Solvable potentials from below for a quadratic-plus-sextic potential in three dimensions

(a) A particle in three dimensions has H = −∇² + V with V = 4r⁶ − 4r² (ħ²/2m = 1). E₀ < E₁ < … are its levels among radial states. Bound the first levels from below, each by its own solvable potential, and enclose the spacing E₁ − E₀.
(b) E₀ < E₁ < … are its levels with angular momentum ℓ = 1. The rest is as in (a).
(c) E₀ < E₁ < … are its levels with angular momentum ℓ = 3. The rest is as in (a).

Bounds are rounded outwards (lower ones down, upper ones up). Percentages and bounds on E₁ − E₀ come from the rounded numbers as printed.

(a) Here ∇²ψ = ψ″ + 2ψ′/r, with weight r².

By the min–max principle, V ≥ V₀ + C everywhere puts each level at least C above the matching level of V₀. The best V₀ can differ for each n.

Level n = 0. The harmonic potential V₀ = 4r² has levels eₙ = 2(4n + 3). Since
  V − V₀ + 9/2 = 4r⁶ − 8r² + 9/2 = 4r²(r² − 1)² + 8(r² − 3/4)² ≥ 0
min–max gives E₀ ≥ 6 − 9/2 = 3/2.

Level n = 1. The harmonic potential V₀ = 9r² has levels eₙ = 3(4n + 3). Since
  V − V₀ + 73/8 = 4r⁶ − 13r² + 73/8 = (r² − 1)²(4r² + 6) + 2(r² − 5/4)² ≥ 0
min–max gives E₁ ≥ 21 − 73/8 = 95/8.

Level n = 2. The harmonic potential V₀ = 16r² has levels eₙ = 4(4n + 3). Since
  V − V₀ + 69/4 = 4r⁶ − 20r² + 69/4 = 4r²(r² − 5/4)² + 10(r² − 21/16)² + 3/128 ≥ 0
min–max gives E₂ ≥ 44 − 69/4 = 107/4.

Upper bounds. The eigenvalues of H on any two-dimensional subspace, its Ritz values, lie above E₀ and E₁ in turn. Take φ = e^(−2r²) and the orthogonal χ = (r² − 3/8)φ. Matrix elements are taken as (g, Hh) = ∫(g′h′ + Vgh). Averaging over the normalized φ², ⟨rⁿ⁺²⟩/⟨rⁿ⟩ = (n + 3)/8, so ⟨r²⟩ = 3/8, ⟨r⁴⟩ = 15/64, ⟨r⁶⟩ = 105/512, ⟨r⁸⟩ = 945/4096 and ⟨r¹⁰⟩ = 10395/32768. Then
  (φ, Hφ) = ⟨4r⁶ + 12r²⟩ = 105/128 + 9/2 = 681/128
  (φ, Hχ) = ⟨4r⁸ − 3r⁶/2 + 12r⁴ − 25r²/2⟩ = 945/1024 − 315/1024 + 45/16 − 75/16 = −645/512
  (χ, Hχ) = ⟨4r¹⁰ − 3r⁸ + 201r⁶/16 − 25r⁴ + 187r²/16⟩ = 10395/8192 − 2835/4096 + 21105/8192 − 375/64 + 561/128 = 6867/4096
  ‖χ‖² = ⟨r⁴ − 3r²/4 + 9/64⟩ = 15/64 − 9/32 + 9/64 = 3/32
The Ritz values solve (E − 681/128)(E − 2289/128) = 138675/8192, so E₀ ≤ 1485/128 − √((201/32)² + 138675/8192) < 4.1 and E₁ ≤ 1485/128 + √((201/32)² + 138675/8192) < 19.2.

So 1.5 ≤ E₀ ≤ 4.1 and 11.8 ≤ E₁ ≤ 19.2, which gives 7.7 ≤ E₁ − E₀ ≤ 17.7. Numerically (not certified) the levels are 3.95, 18.07 and 37.64, so the lower bounds 1.5, 11.8 and 26.7 miss by 17%, 44% and 77% of the first spacing.

(b) Writing ψ = rYf(r), with Y a spherical harmonic, makes f a radial function in 5 dimensions, with ∇²f = f″ + 4f′/r and weight r⁴.

Level n = 0. The harmonic potential V₀ = 9r² has levels eₙ = 3(4n + 5). Since
  V − V₀ + 73/8 = 4r⁶ − 13r² + 73/8 = (r² − 1)²(4r² + 6) + 2(r² − 5/4)² ≥ 0
min–max gives E₀ ≥ 15 − 73/8 = 47/8.

Level n = 1. The harmonic potential V₀ = 16r² has levels eₙ = 4(4n + 5). Since
  V − V₀ + 69/4 = 4r⁶ − 20r² + 69/4 = 4r²(r² − 5/4)² + 10(r² − 21/16)² + 3/128 ≥ 0
min–max gives E₁ ≥ 36 − 69/4 = 75/4.

Level n = 2. The harmonic potential V₀ = 25r² has levels eₙ = 5(4n + 5). Since
  V − V₀ + 181/6 = 4r⁶ − 29r² + 181/6 = (r² − 3/2)²(4r² + 6) + 6(r² − 5/3)² ≥ 0
min–max gives E₂ ≥ 65 − 181/6 = 209/6.

Upper bounds. Take φ = √r·e^(−5r²/2) and the orthogonal χ = (r² − 3/5)φ. Averaging over the normalized φ², ⟨rⁿ⁺²⟩/⟨rⁿ⟩ = (n + 6)/10, so ⟨1/r²⟩ = 5/2, ⟨r²⟩ = 3/5, ⟨r⁴⟩ = 12/25, ⟨r⁶⟩ = 12/25, ⟨r⁸⟩ = 72/125 and ⟨r¹⁰⟩ = 504/625. Then
  (φ, Hφ) = ⟨4r⁶ + 21r² − 5 + 1/(4r²)⟩ = 48/25 + 63/5 − 5 + 5/8 = 2029/200
  (φ, Hχ) = ⟨4r⁸ − 12r⁶/5 + 21r⁴ − 138r²/5 + 17/4 − 3/(20r²)⟩ = 288/125 − 144/125 + 252/25 − 414/25 + 17/4 − 3/8 = −1453/1000
  (χ, Hχ) = ⟨4r¹⁰ − 24r⁸/5 + 561r⁶/25 − 251r⁴/5 + 3181r²/100 − 33/10 + 9/(100r²)⟩ = 2016/625 − 1728/625 + 6732/625 − 3012/125 + 9543/500 − 33/10 + 9/40 = 3147/1000
  ‖χ‖² = ⟨r⁴ − 6r²/5 + 9/25⟩ = 12/25 − 18/25 + 9/25 = 3/25
The Ritz values solve (E − 2029/200)(E − 1049/40) = 2111209/120000, so E₀ ≤ 3637/200 − √((201/25)² + 2111209/120000) < 9.2 and E₁ ≤ 3637/200 + √((201/25)² + 2111209/120000) < 27.3.

So 5.8 ≤ E₀ ≤ 9.2 and 18.7 ≤ E₁ ≤ 27.3, which gives 9.5 ≤ E₁ − E₀ ≤ 21.5. Numerically (not certified) the levels are 8.97, 26.51 and 48.48, so the lower bounds 5.8, 18.7 and 34.8 miss by 18%, 45% and 78% of the first spacing.

(c) Writing ψ = r³Yf(r), with Y a spherical harmonic, makes f a radial function in 9 dimensions, with ∇²f = f″ + 8f′/r and weight r⁸.

Level n = 0. The harmonic potential V₀ = 16r² has levels eₙ = 4(4n + 9). Since
  V − V₀ + 69/4 = 4r⁶ − 20r² + 69/4 = 4r²(r² − 5/4)² + 10(r² − 21/16)² + 3/128 ≥ 0
min–max gives E₀ ≥ 36 − 69/4 = 75/4.

Level n = 1. The harmonic potential V₀ = 25r² has levels eₙ = 5(4n + 9). Since
  V − V₀ + 181/6 = 4r⁶ − 29r² + 181/6 = (r² − 3/2)²(4r² + 6) + 6(r² − 5/3)² ≥ 0
min–max gives E₁ ≥ 65 − 181/6 = 209/6.

Level n = 2. With the same comparison to V₀ = 25r², min–max gives E₂ ≥ 85 − 181/6 = 329/6.

Upper bounds. Take φ = r e^(−3r²) and the orthogonal χ = (r² − 11/12)φ. Averaging over the normalized φ², ⟨rⁿ⁺²⟩/⟨rⁿ⟩ = (n + 11)/12, so ⟨1/r²⟩ = 4/3, ⟨r²⟩ = 11/12, ⟨r⁴⟩ = 143/144, ⟨r⁶⟩ = 715/576, ⟨r⁸⟩ = 12155/6912 and ⟨r¹⁰⟩ = 230945/82944. Then
  (φ, Hφ) = ⟨4r⁶ + 32r² − 12 + 1/r²⟩ = 715/144 + 88/3 − 12 + 4/3 = 3403/144
  (φ, Hχ) = ⟨4r⁸ − 11r⁶/3 + 32r⁴ − 160r²/3 + 14 − 11/(12r²)⟩ = 12155/1728 − 7865/1728 + 286/9 − 440/9 + 14 − 11/9 = −533/288
  (χ, Hχ) = ⟨4r¹⁰ − 22r⁸/3 + 1273r⁶/36 − 284r⁴/3 + 719r²/9 − 187/12 + 121/(144r²)⟩ = 230945/20736 − 133705/10368 + 910195/20736 − 10153/108 + 7909/108 − 187/12 + 121/108 = 71489/10368
  ‖χ‖² = ⟨r⁴ − 11r²/6 + 121/144⟩ = 143/144 − 121/72 + 121/144 = 11/72
The Ritz values solve (E − 3403/144)(E − 6499/144) = 284089/12672, so E₀ ≤ 4951/144 − √((43/4)² + 284089/12672) < 22.7 and E₁ ≤ 4951/144 + √((43/4)² + 284089/12672) < 46.2.

So 18.7 ≤ E₀ ≤ 22.7 and 34.8 ≤ E₁ ≤ 46.2, which gives 12.1 ≤ E₁ − E₀ ≤ 27.5. Numerically (not certified) the levels are 22.49, 45.44 and 71.73, so the lower bounds 18.7, 34.8 and 54.8 miss by 17%, 46% and 74% of the first spacing.